Density-matrix bounds for PbH₂⁺ as H1–Pb–H2 bends, (5e, 6o)

The model geometry is C2v, with these bond lengths in Å: each Pb–H 1.81. Angle: H1–Pb–H2 121°. From there the angle H1–Pb–H2 is set to θ = 90°, 105°, 120°, 135°, 150°, 165° and 180°. At each point H is the Coulomb Hamiltonian of 5 electrons in the 6 natural orbitals of a ²A₁ CASSCF/def2-SVP (core potential on Pb) solution, with 9 inner orbitals (4 a₁, 1 a₂, 2 b₁, 2 b₂) kept full. This finite model is defined by its integrals in double precision, and its lower bounds say nothing about the continuum.

Orbitals at 120° (C2v labels; main atomic weights):
1 (a₁): σ(Pb–H); Pb 6s 72%, H 1s 25%
2 (b₂): σ(Pb–H); H 1s 56%, Pb 6p 40%
3 (a₁): nonbonding; Pb 6p 53%, H 1s 29%
4 (a₁): σ*(Pb–H); H 1s 45%, Pb 6p 41%
5 (b₂): σ*(Pb–H); Pb 6p 53%, H 1s 43%
6 (b₁): Pb 6pπ

E(θ) is H's lowest doublet eigenvalue, in millihartree (mEh) from −192.652 hartree. The correlation energy will mean its depth below Φ, the high-spin determinant of these orbitals with most weight in that state. How do the lower bounds hold up along this path, and what do they prove about its shape?

Energy bounds are rounded outwards (lower ones down, upper ones up). The gaps and percentages that follow come from the printed numbers.

⟨H⟩ is linear in the one- and two-electron density matrices (the moments), so its minimum under conditions that every state obeys is a lower bound, here certified in interval arithmetic. The minimizing moments are called the optimum. With annihilators a, occupations n = a†a and their total N, ⟨B†B⟩ ≥ 0 for any linear combination B of monomials aa (D), a†a† (Q) or a†a (G). For aaa (T1) or a†aa (T2), the three-electron terms cancel in ⟨B†B + BB†⟩ ≥ 0. With S_z = S = 1/2, the sum rules are ⟨X(N↑ − 3)⟩ = ⟨X(N↓ − 2)⟩ = ⟨XS₊⟩ = 0 for X = 1 or a†a.

Full CI gives the trial state Ψ (²A₁), which is numerically exact, so the gaps below are the lower bounds' own slack.
θ | natural occupations | weight of Φ | correlation energy | E ≤
90° | 1.97 1.93 1.01 0.04 0.04 0.01 | 0.94 | 52.4 | −35.761
105° | 1.97 1.94 1.01 0.04 0.03 0.01 | 0.94 | 50.2 | −46.064
120° | 1.97 1.94 1.00 0.04 0.03 0.01 | 0.94 | 49.3 | −49.530
135° | 1.97 1.93 1.00 0.05 0.03 0.01 | 0.94 | 49.3 | −46.897
150° | 1.97 1.93 1.00 0.06 0.03 0.01 | 0.94 | 50.1 | −38.432
165° | 1.97 1.92 1.00 0.07 0.03 0.01 | 0.94 | 51.6 | −24.247
180° | 1.97 1.89 1.00 0.11 0.02 0.01 | 0.93 | 54.6 | −8.267

Lower bounds, with each gap as a share of the correlation energy:
θ | DQ | DQG | DQG+T1 | DQG+T1+T2
90° | −70.5 (66%) | −39.70 (7.5%) | −37.246 (2.8%) | −35.779 (0.034%)
105° | −80.3 (68%) | −50.04 (7.9%) | −47.395 (2.7%) | −46.081 (0.034%)
120° | −85.3 (73%) | −53.61 (8.3%) | −50.859 (2.7%) | −49.548 (0.037%)
135° | −84.9 (77%) | −51.17 (8.7%) | −48.291 (2.8%) | −46.917 (0.041%)
150° | −79.4 (82%) | −42.98 (9.1%) | −39.941 (3.0%) | −38.455 (0.046%)
165° | −69.1 (87%) | −29.25 (9.7%) | −25.939 (3.3%) | −24.278 (0.060%)
180° | −54.9 (85%) | −13.51 (9.6%) | −9.459 (2.2%) | −8.290 (0.042%)
mean seconds | 0.2 | 0.3 | 0.6 | 2.7

Next is the DQG optimum, uncertified. An eigenvalue is the least value of a condition's mean square over B with coefficients of norm 1 (– if above −10⁻⁵).
θ | DQG gap | largest difference from Ψ's occupations | T1 eigenvalue | T2 eigenvalue | gap closed by T1
90° | 3.939 | 0.011 | −0.0092 | −0.014 | 62%
105° | 3.976 | 0.010 | −0.0095 | −0.016 | 67%
120° | 4.08 | 0.010 | −0.0086 | −0.015 | 67%
135° | 4.273 | 0.010 | −0.0071 | −0.013 | 67%
150° | 4.548 | 0.011 | −0.0064 | −0.013 | 67%
165° | 5.003 | 0.014 | −0.0077 | −0.014 | 66%
180° | 5.243 | 0.014 | −0.0074 | −0.013 | 77%

At 120°, Ψ has the leading weights |221000⟩ 0.944, |202100⟩ 0.010, |201200⟩ 0.0068 (digits are occupations of that point's natural orbitals, in order). The DQG optimum violates T2, for example on orbitals 2 [σ(Pb–H)] and 6 [Pb 6pπ]. For B = a†₆↑a₆↓a₂↓ (braces are anticommutators), {B†, B} = n₂↓(1−n₆↑)n₆↓ + (1−n₂↓)n₆↑(1−n₆↓) = n₆↑ − n₂↓n₆↑ + n₂↓n₆↓ − n₆↑n₆↓ has the rounded mean 0.000 in Ψ, but −0.003 in that optimum. Alone, this inequality gives E ≥ −53.58, closing 0.7% of the gap.

That optimum also violates T1, for example on orbitals 1 [σ(Pb–H)], 3 [nonbonding], 4 [σ*(Pb–H)] and 6 [Pb 6pπ]. Take B₁ = a₆↑a₄↓a₁↓ and B₂ = a₆↑a₃↓a₁↓.
rounded mean of | Ψ | DQG
{B₁†, B₁} = n₁↓n₄↓n₆↑ + (1−n₁↓)(1−n₄↓)(1−n₆↑) = 1 − n₁↓ − n₄↓ − n₆↑ + n₁↓n₄↓ + n₁↓n₆↑ + n₄↓n₆↑ | 0.0076 | 0.0013
{B₂†, B₂} = n₁↓n₃↓n₆↑ + (1−n₁↓)(1−n₃↓)(1−n₆↑) | 0.0053 | −0.0003
{B₁†, B₂} = [n₁↓n₆↑ − (1−n₁↓)(1−n₆↑)]a†₄↓a₃↓ = −(1 − n₁↓ − n₆↑)a†₄↓a₃↓ | 0.0029 | 0.0025
The last column's −0.0003 for B₂ is already impossible, and the cross term makes it worse. For B = B₁ − B₂, ⟨B†B + BB†⟩ = 0.0013 − 0.0003 − 2×0.0025 = −0.0040, against 0.0071 in Ψ. Alone, this 2×2 block gives E ≥ −53.59, closing 0.5% of the gap.

At 180°, where the DQG gap is largest in mEh, Ψ has the leading weights |221000⟩ 0.927, |201200⟩ 0.046, |111110⟩ 0.012. The DQG optimum violates T1, for example on orbitals 1 [σ(Pb–H)], 3 [Pb 6pπ], 4 [σ*(Pb–H)] and 6 [Pb 6pπ]. Take B₁ = a₆↑a₄↑a₃↓ and B₂ = a₆↑a₃↑a₁↓.
rounded mean of | Ψ | DQG
{B₁†, B₁} = n₃↓n₄↑n₆↑ + (1−n₃↓)(1−n₄↑)(1−n₆↑) = 1 − n₃↓ − n₄↑ − n₆↑ + n₃↓n₄↑ + n₃↓n₆↑ + n₄↑n₆↑ | 0.937 | 0.932
{B₂†, B₂} = n₁↓n₃↑n₆↑ + (1−n₁↓)(1−n₃↑)(1−n₆↑) | 0.004 | −0.001
{B₁†, B₂} = [n₆↑ + (1−n₆↑)]a†₃↓a†₄↑a₃↑a₁↓ = a†₃↓a†₄↑a₃↑a₁↓ | −0.061 | −0.074
The last column's −0.001 for B₂ is already impossible, and the cross term makes it worse. For B = B₁ + 8B₂, ⟨B†B + BB†⟩ = 0.932 − 64×0.001 − 16×0.074 = −0.316, against 0.217 in Ψ. Alone, this 2×2 block gives E ≥ −13.08, closing 8.2% of the gap.

That optimum also violates T2, for example on orbitals 1 [σ(Pb–H)], 3 [Pb 6pπ], 4 [σ*(Pb–H)] and 6 [Pb 6pπ]. Take B₁ = a†₆↓a₃↑a₁↓, B₂ = a†₁↑a₆↑a₃↑ and B₃ = a†₆↓a₄↑a₃↓, with {B₂†, B₃} = 0.
rounded mean of | Ψ | DQG
{B₁†, B₁} = n₁↓n₃↑(1−n₆↓) + (1−n₁↓)(1−n₃↑)n₆↓ = n₆↓ + n₁↓n₃↑ − n₁↓n₆↓ − n₃↑n₆↓ | 0.981 | 0.978
{B₂†, B₂} = (1−n₁↑)n₃↑n₆↑ + n₁↑(1−n₃↑)(1−n₆↑) | 0.009 | 0.014
{B₃†, B₃} = n₃↓n₄↑(1−n₆↓) + (1−n₃↓)(1−n₄↑)n₆↓ | 0.008 | 0.004
{B₁†, B₂} = −[n₃↑ + (1−n₃↑)]a†₁↑a†₁↓a₆↓a₆↑ = −a†₁↑a†₁↓a₆↓a₆↑ | 0.063 | 0.098
{B₁†, B₃} = [(1−n₆↓) + n₆↓]a†₁↓a†₃↑a₄↑a₃↓ = a†₁↓a†₃↑a₄↑a₃↓ | −0.061 | −0.074
For B = B₁ − 4B₂ + 5B₃, the last column gives ⟨B†B + BB†⟩ = 0.978 + 16×0.014 + 25×0.004 − 8×0.098 − 10×0.074 = −0.222, against 0.211 in Ψ. Alone, this 3×3 block gives E ≥ −13.25, closing 5.0% of the gap.

One point's lower bound and another's upper bound enclose E(180°) − E(120°), which the trial energies put at 41.263.
conditions | at least | at most | width over that
DQG | −13.51 − (−49.530) = 36.02 | −8.267 − (−53.61) = 45.343 | 23%
DQG+T1 | −9.459 − (−49.530) = 40.071 | −8.267 − (−50.859) = 42.592 | 6.1%
DQG+T1+T2 | −8.290 − (−49.530) = 41.24 | −8.267 − (−49.548) = 41.281 | 0.099%
DQG+T1 proves that 120° is the lowest of these points in this orbital space, whereas DQG cannot rule out 105° or 135°.